Is there a complete gap above band 1 of a centred rectangular lattice with plane group c2mm?

An atom in the infinite continuum has H = −∇² + V with

V = −6 cos x cos y − 4 cos 2x + 4 cos 2x cos 2y.

The coordinates are the phases bᵢ·r of the conventional cell's reciprocal basis, so ∇² = ∂x² + 1.5∂y², with energies in units of ħ²b₁²/2m. Reciprocal vectors G = (h, j) have integer entries with h + j even, and |G|² = h² + 1.5j². Bound Δ = min E₂(k) − max E₁(k), over the whole Brillouin zone of the primitive cell.

Bounds are rounded outwards (lower ones down, upper ones up), and squared distances are rounded up. Percentages and bounds on Δ come from the printed numbers, unless marked “before rounding” or “by slope”.

Term by term V ≥ −(6×1 + 4×1 + 4×1) = −14, and subdividing the cell proves V ≥ v = −9.13. Treated as separate oscillators (uncertified), the wells give no gap above band 1, to the digits shown.

well at (in units of π) | per primitive cell | V | curvatures κ | quanta √(2κ) | lowest level
(0, 0.38) | 2 | −9.13 | 20.6, 29.8 | 6.42, 7.72 | −2.06

Symmetry and time reversal leave 1/4 of the zone, a quadrilateral with corners Γ = (0, 0), (1, 0), (1, 1/6) and (0, 5/6), where |k|² ≤ 25/24. Plane waves up to a cutoff give upper bounds. On the rest H(k) ≥ d(G) = (|G| − |k|max)² − 9.13. If every d exceeds −2.3, subtracting Σ V|G⟩⟨G|V/(d + 2.3) over them (Schur) gives a lower matrix, whose levels below −2.3 are lower bounds at every k. Where a coarse search puts the edges, the two matrices give:

G² up to | waves | least d | E₁ at (1, 0) | E₂ at (0, 2/3)
6 | 9 | (√10 − 1.02)² − 9.13 ≈ −4.5 | ≤ −3.61, no lower bound | ≤ −0.95, no lower bound
16 | 23 | (√22 − 1.02)² − 9.13 ≈ 4.3 | [−4.27, −4.12] | [−2.66, −2.34]
38.5 | 51 | (√40 − 1.02)² − 9.13 ≈ 19.0 | [−4.1816, −4.1789] | [−2.4551, −2.4461]
74.5 | 99 | (√82.5 − 1.02)² − 9.13 ≈ 55.9 | [−4.18060, −4.18059] | [−2.45180, −2.45178]

With 99 waves, the symmetry points and corners show that Δ ≤ −2.44 + 4.19 = 1.75:

k | levels for V = 0 | E₁ | E₂
Γ | 0, 5/2 (×4) | [−4.21, −4.20] | [−2.42, −2.41]
(1/2, 1/2) | 5/8 (×2) | [−4.19, −4.18] | [−2.45, −2.44]
(1, 0) | 1 (×2) | [−4.19, −4.18] | [−2.45, −2.44]
(1, 1/6) | 25/24 (×3) | [−4.19, −4.18] | [−2.45, −2.44]

In between, use that H(k) − |k|² is affine in k. Cut the domain into six cells and freeze the lowest state of each centre. Its energy is at least E₁ and convex in k, so the corners prove E₁ ≤ −3.92:

corners | top Ritz value there
Γ, (1/2, 1/12), (1/2, 1/2) | −4.04, −4.14, −4.01
Γ, (1/2, 1/2), (0, 5/12) | −4.04, −4.01, −4.14
Γ, (1, 0), (1/2, 1/12) | −3.95, −3.92, −4.18
(0, 5/12), (1/2, 1/2), (0, 5/6) | −4.12, −4.06, −4.05
(1/2, 1/12), (1, 0), (1, 1/6) | −4.07, −4.14, −4.14
(1/2, 1/12), (1, 1/6), (1/2, 1/2) | −4.12, −4.05, −4.06

For E₂, cut the domain afresh, and in each cell add to the lower matrix a large multiple of the projector on the centre's lowest state. That has rank one, so the least eigenvalue μ is still at most E₂. For any point c, μ − |k − c|² is concave in k, so its least value at the corners bounds the whole cell. With rounded entries this gives E₂ ≥ −2.70:

corners | μ there | c | squared distance to c | least difference
Γ, (1/2, 1/12), (1/2, 1/2) | −2.47, −2.45, −2.59 | (0.3, 0.3) | 0.23, 0.12, 0.10 | −2.70
Γ, (1/2, 1/2), (0, 5/12) | −2.54, −2.51, −2.47 | (0.24, 0.24) | 0.15, 0.17, 0.11 | −2.69
Γ, (1, 0), (1/2, 1/12) | −2.42, −2.45, −2.44 | (0.52, 0) | 0.28, 0.24, 0.02 | −2.70
(0, 5/12), (1/2, 1/2), (0, 5/6) | −2.49, −2.46, −2.54 | (0.17, 0.66) | 0.12, 0.15, 0.08 | −2.62
(1/2, 1/12), (1, 0), (1, 1/6) | −2.43, −2.46, −2.46 | (0.79, 0.08) | 0.09, 0.06, 0.06 | −2.52
(1/2, 1/12), (1, 1/6), (1/2, 1/2) | −2.47, −2.46, −2.54 | (0.68, 0.35) | 0.14, 0.16, 0.07 | −2.62

Conversely, E₁ ≥ −4.18060 at (1, 0) and E₂ ≤ −2.45213 at (0, 5/8), found by the bisection below, so Δ ≤ 1.72847. The slack is the distance to that, as a share of its size. Now bisect the worst cell repeatedly, each half keeping its parent's bound if that is better. Here the corner values and distances aren't rounded. For comparison, the last column uses only that √(E + 9.13) has slope at most 1 in k, with at least as many cells.

cells | max E₁ ≤ | min E₂ ≥ | Δ ≥ | slack | time | Δ ≥, by slope
2 + 2 | −3.69 | −3.06 | 0.63 | 64% | 18 ms | −4.96
6 + 6 | −3.92 | −2.69 | 1.23 | 29% | 69 ms | −3.06
24 + 24 | −4.13 | −2.51 | 1.62 | 6.3% | 0.3 s | −0.63
100 + 100 | −4.175 | −2.459 | 1.716 | 0.72% | 1.1 s | 0.75
400 + 400 | −4.18055 | −2.45223 | 1.72832 | 0.0087% | 4.7 s | 1.25

So 1.72832 ≤ Δ ≤ 1.72847, and the gap is complete. Before rounding, the cutoff's uncertainty in the two levels behind the upper bound makes up 5.9% of this interval. Discarding the cells whose bounds rule them out puts the maximum within 0.28 of (1, 0), up to symmetry.

The same proof at other depths gives:

V scaled by | max E₁ | min E₂ | Δ
0.25 | [−0.01, 0.00] | [0.74, 0.75] | [0.74, 0.76]
0.5 | [−1.31, −1.30] | [0.14, 0.15] | [1.44, 1.46]
0.75 | [−2.71, −2.70] | [−1.04, −1.03] | [1.66, 1.68]
1 | [−4.18060, −4.18055] | [−2.45223, −2.45213] | [1.72832, 1.72847]